Four strictly correlated electrons in a dot of 12 squares

In the continuous plane, the density ρ is constant on unit squares, listed with their lowest corners: A (3,0) 0.3, B (4,0) 0.25, C (0,1) 0.7, D (1,1) 0.5, E (2,1) 0.4, F (3,1) 0.3, G (4,1) 0.2, H (2,2) 0.35, J (3,2) 0.25, K (4,2) 0.2, L (2,3) 0.3, M (3,3) 0.25. Pairs at distance d repel with w = 1/d. V is the least mean repulsion of any plan, a joint distribution of the 4 positions with density ρ.

Bounds on V are rounded outwards (lower ones down, upper ones up). Gaps come from the printed numbers.

With ∫rρ = (10.5, 7.35) and ∫r²ρ ≈ 51.767, the mean d² of a pair is at most (2/3)(51.767 − 164.273/4) ≈ 7.133, which would need a fixed centre of mass. As w is falling and convex in d², V ≥ 2.246.

A plan on cell centres becomes a continuous one, with the same distances, when all particles slide together across their cells. This one gives V ≤ 2.777:
probability | cells | d² | repulsion, rounded
0.2 | ADHK | 5, 5, 5, 2, 10, 4 | 0.447 + 0.447 + 0.447 + 0.707 + 0.316 + 0.500 = 2.864
0.05 | ADHM | 5, 5, 9, 2, 8, 2 | 0.447 + 0.447 + 0.333 + 0.707 + 0.354 + 0.707 = 2.995
0.05 | ADJL | 5, 4, 10, 5, 5, 2 | 0.447 + 0.500 + 0.316 + 0.447 + 0.447 + 0.707 = 2.864
0.2 | BCEJ | 17, 5, 5, 4, 10, 2 | 0.243 + 0.447 + 0.447 + 0.500 + 0.316 + 0.707 = 2.660
0.05 | BCFH | 17, 2, 8, 9, 5, 2 | 0.243 + 0.707 + 0.354 + 0.333 + 0.447 + 0.707 = 2.791
0.05 | CDFL | 1, 9, 8, 4, 5, 5 | 1.000 + 0.333 + 0.354 + 0.500 + 0.447 + 0.447 = 3.081
0.15 | CDFM | 1, 9, 13, 4, 8, 4 | 1.000 + 0.333 + 0.277 + 0.500 + 0.354 + 0.500 = 2.964
0.2 | CEGL | 4, 16, 8, 4, 4, 8 | 0.500 + 0.250 + 0.354 + 0.500 + 0.500 + 0.354 = 2.458
0.05 | CFHM | 9, 5, 13, 2, 4, 2 | 0.333 + 0.447 + 0.277 + 0.707 + 0.500 + 0.707 = 2.971

For a lower bound, take any plan and round each coordinate up or down at random, independently and without bias, to a mesh of spacing h. That adds a variance of h²/6 on average, so if w″ ≤ κ the repulsion rises by at most κh²/6 for each pair and axis, or 2κh² in all. Lowering 1/d to (3c² − d²)/(2c³) for d < c makes κ = 2/c³. Whatever the plan, each cell's weight goes equally to its corners, giving node occupations m. So for any potential u on the nodes, the rounded plan costs at least the mesh bound, Σmu + min(repulsion − Σu), minimized over all their configurations. For h = 1 and c = 2.4, with an optimal u rounded:
y = 0, x = 3, 4, 5: m = 0.075, 0.1375, 0.0625; u = 0.297, 0.164, 0
y = 1, x = 0, 1, 2, 3, 4, 5: m = 0.175, 0.3, 0.225, 0.25, 0.2625, 0.1125; u = 0.099, 0.357, 0.552, 0.573, 0.427, 0.162
y = 2, x = 0, 1, 2, 3, 4, 5: m = 0.175, 0.3, 0.3125, 0.325, 0.2375, 0.1; u = 0.13, 0.418, 0.631, 0.674, 0.518, 0.214
y = 3, x = 2, 3, 4, 5: m = 0.1625, 0.2875, 0.175, 0.05; u = 0.476, 0.527, 0.399, 0.153
y = 4, x = 2, 3, 4: m = 0.075, 0.1375, 0.0625; u = 0.181, 0.223, 0.135
Rounded down, Σmu is 1.6348 and the minimum is 0.7011, with particles at (3, 0), (1, 2), (4, 2) and (3, 3).

Finer meshes, with upper bounds from sliding plans across cells of side h (the best of which stands for V in gap/V), give
h | nodes | c | mesh bound | 2κh², rounded up | V ≥ | V ≤ | gap/V | time
1 | 22 | 2.4 | 2.335 | 0.290 | 2.045 | 2.777 | 28% | 0.05 s
1/2 | 67 | 2.1 | 2.464 | 0.108 | 2.356 | 2.613 | 9.9% | 0.9 s
1/3 | 136 | 1.9 | 2.522 | 0.065 | 2.457 | 2.589 | 5.1% | 11 s

Averages over the finest plan (uncertified):
one electron in | the others' centre | nearest neighbour
A, around (3.5, 0.5) | (2.4, 2.2) | 2.0
B, around (4.5, 0.5) | (2.3, 2.2) | 2.1
C, around (0.5, 1.5) | (3.2, 1.9) | 1.9
D, around (1.5, 1.5) | (3.0, 1.9) | 1.8
E, around (2.5, 1.5) | (2.7, 2.0) | 1.7
F, around (3.5, 1.5) | (2.2, 2.0) | 1.8
G, around (4.5, 1.5) | (1.9, 2.0) | 2.0
H, around (2.5, 2.5) | (2.7, 1.6) | 1.8
J, around (3.5, 2.5) | (2.2, 1.4) | 1.8
K, around (4.5, 2.5) | (2.1, 1.6) | 2.0
L, around (2.5, 3.5) | (2.7, 1.4) | 2.0
M, around (3.5, 3.5) | (2.4, 1.4) | 2.0